Casimir bounds for Fe₄ as a sulfide-bridged cubane

Site 1 is Fe³⁺ (s = 5/2); sites 2, 3, 4 are Fe²⁺ (s = 2). H = Σ J Sᵢ·Sⱼ over 6 bonds (model values, cm⁻¹):
J = 200 on 1–2, 1–3, 1–4
J = 100 on 2–4
J = 50 on 2–3, 3–4
Bound E₀, the lowest of its 750 energies, by splitting H into solvable pieces.

Bounds are rounded outwards (lower ones down, upper ones up). Gaps come from the printed bounds.

If H is a sum of pieces, E₀ is at least the sum of their lowest eigenvalues. S(A) sums the spins on the sites A, so S(A)² = Σ s(s+1) + 2Σ Sᵢ·Sⱼ. Two such spins of sizes a and b, coupled to c (written a ⊗ b → c), have S(A)·S(B) = [c(c+1) − a(a+1) − b(b+1)]/2. Images are under (2 4).

Minimizing each bond, E₀ ≥ −3×200×2×(5/2 + 1) − 2×50×2×(2 + 1) − 100×2×(2 + 1) = −5400. That would need S₂·S(1,3,4) = −7 − 2×6 = −19, below its minimum −15.

A star is a site with some of its neighbours. A linear program shares the couplings among stars:
  150 S₁·S(2,3,4) ≥ −150×(5/2)×(6 + 1) = −2625
  50 S₂·S(1,3,4) ≥ −50×2×(13/2 + 1) = −750; likewise S₄·S(1,2,3)
  50 S₁·S₃ ≥ −50×2×(5/2 + 1) = −350
Pairs in several pieces get their full J: 150 + 50 = 200 on 1–2, 1–3; 2×50 = 100 on 2–4 (and pairs equivalent by symmetry). So E₀ ≥ −2625 − 2×750 − 350 = −4475. No weights do better: ⟨Sᵢ·Sⱼ⟩ = −5.25 on 1–2, 1–4; −7 on 1–3; −4 on 2–3, 3–4; −5.75 on 2–4 obeys all such inequalities at this energy. But it makes S(1,2,3,4)² = 26.75 + 2×(−2×5.25 − 7 − 2×4 − 5.75) = −35.75, below its minimum 0.75.

Adding triangles and tetrahedra:
  50 S₁·S(2,3,4) ≥ −50×(5/2)×(6 + 1) = −875
  25 S(1,2,3)² ≥ 25×(1/2)×(3/2) = 18.75; likewise S(1,3,4)²
  50 S(1,2,4)² ≥ 50×(1/2)×(3/2) = 37.5
  50 S₁·S₃ ≥ −50×2×(5/2 + 1) = −350
Pairs in several pieces get their full J: 100 + 2×50 = 200 on 1–2; 4×50 = 200 on 1–3 (and pairs equivalent by symmetry). Subtract the squares' s(s+1) terms, 100×8.75 + 200×6 = 2075. So E₀ ≥ −875 + 2×18.75 + 37.5 − 350 − 2075 = −3225. Bicliques such as S(1,2)·S(3,4) gain nothing.

S(A)², S(B)² and S(A)·S(B) commute, so mixed pieces are solvable too, bonded or not:
  200 S₁·S(2,3,4) + (125/3) S(2,3,4)² is least at 5/2 ⊗ 6 → 7/2: 200×(−35/2) + (125/3)×42 = −1750
  −(100/3) S₃·S(2,4) + (25/3) S(2,4)² is least at 2 ⊗ 4 → 6: −(100/3)×8 + (25/3)×20 = −100
Pairs in several pieces get their full J: 250/3 − 100/3 = 50 on 2–3; 250/3 + 50/3 = 100 on 2–4. Subtract the squares' s(s+1) terms, (425/3)×6 = 850. So E₀ ≥ −1750 − 100 − 850 = −2700.

Any state's mean energy bounds E₀ from above. A collinear state with 2, 3, 4 down frustrates 2–3, 2–4, 3–4 and gives −3×1000 + 2×200 + 400 = −2200. In a coupled state Sᵢ acts as gᵢS(A) (projection theorem), with g = 1 at first. Joining A to B adds the energy K times the product S(A)·S(B), where K = Σ J gᵢgⱼ over the bonds between them:
  Align S(2,3,4) to 6: g = 1/3, inner bonds 2×50×4 + 100×4 = 800.
  S₁ with S(2,3,4), 5/2 ⊗ 6 → 7/2: product (15.75 − 8.75 − 42)/2 = −17.5, K = 3×200×(1/3) = 200, energy −3500.
So E₀ ≤ 800 − 3500 = −2700, with S = 7/2.

method | certified E₀ | relative gap to −2700.0
6 bonds | ≥ −5400.0 | 100%
+ 16 stars | ≥ −4475.0 | 66%
+ 5 triangles and tetrahedra | ≥ −3225.0 | 19%
+ 3 bicliques | ≥ −3225.0 | 19%
2 pieces as above | ≥ −2700.0 | 0
SDP, ⟨O†O⟩ ≥ 0 for O linear in the spins (4 moments, <0.1 s) | ≥ −3149.6 | 17%
SDP, O quadratic (17 moments, <0.1 s) | ≥ −2712.6 | 0.47%
collinear | ≤ −2200.0 | 19%
coupled | ≤ −2700.0 | 0

The bounds meet: E₀ = −2700 cm⁻¹ exactly, and the coupled state minimizes every piece of the last split at once.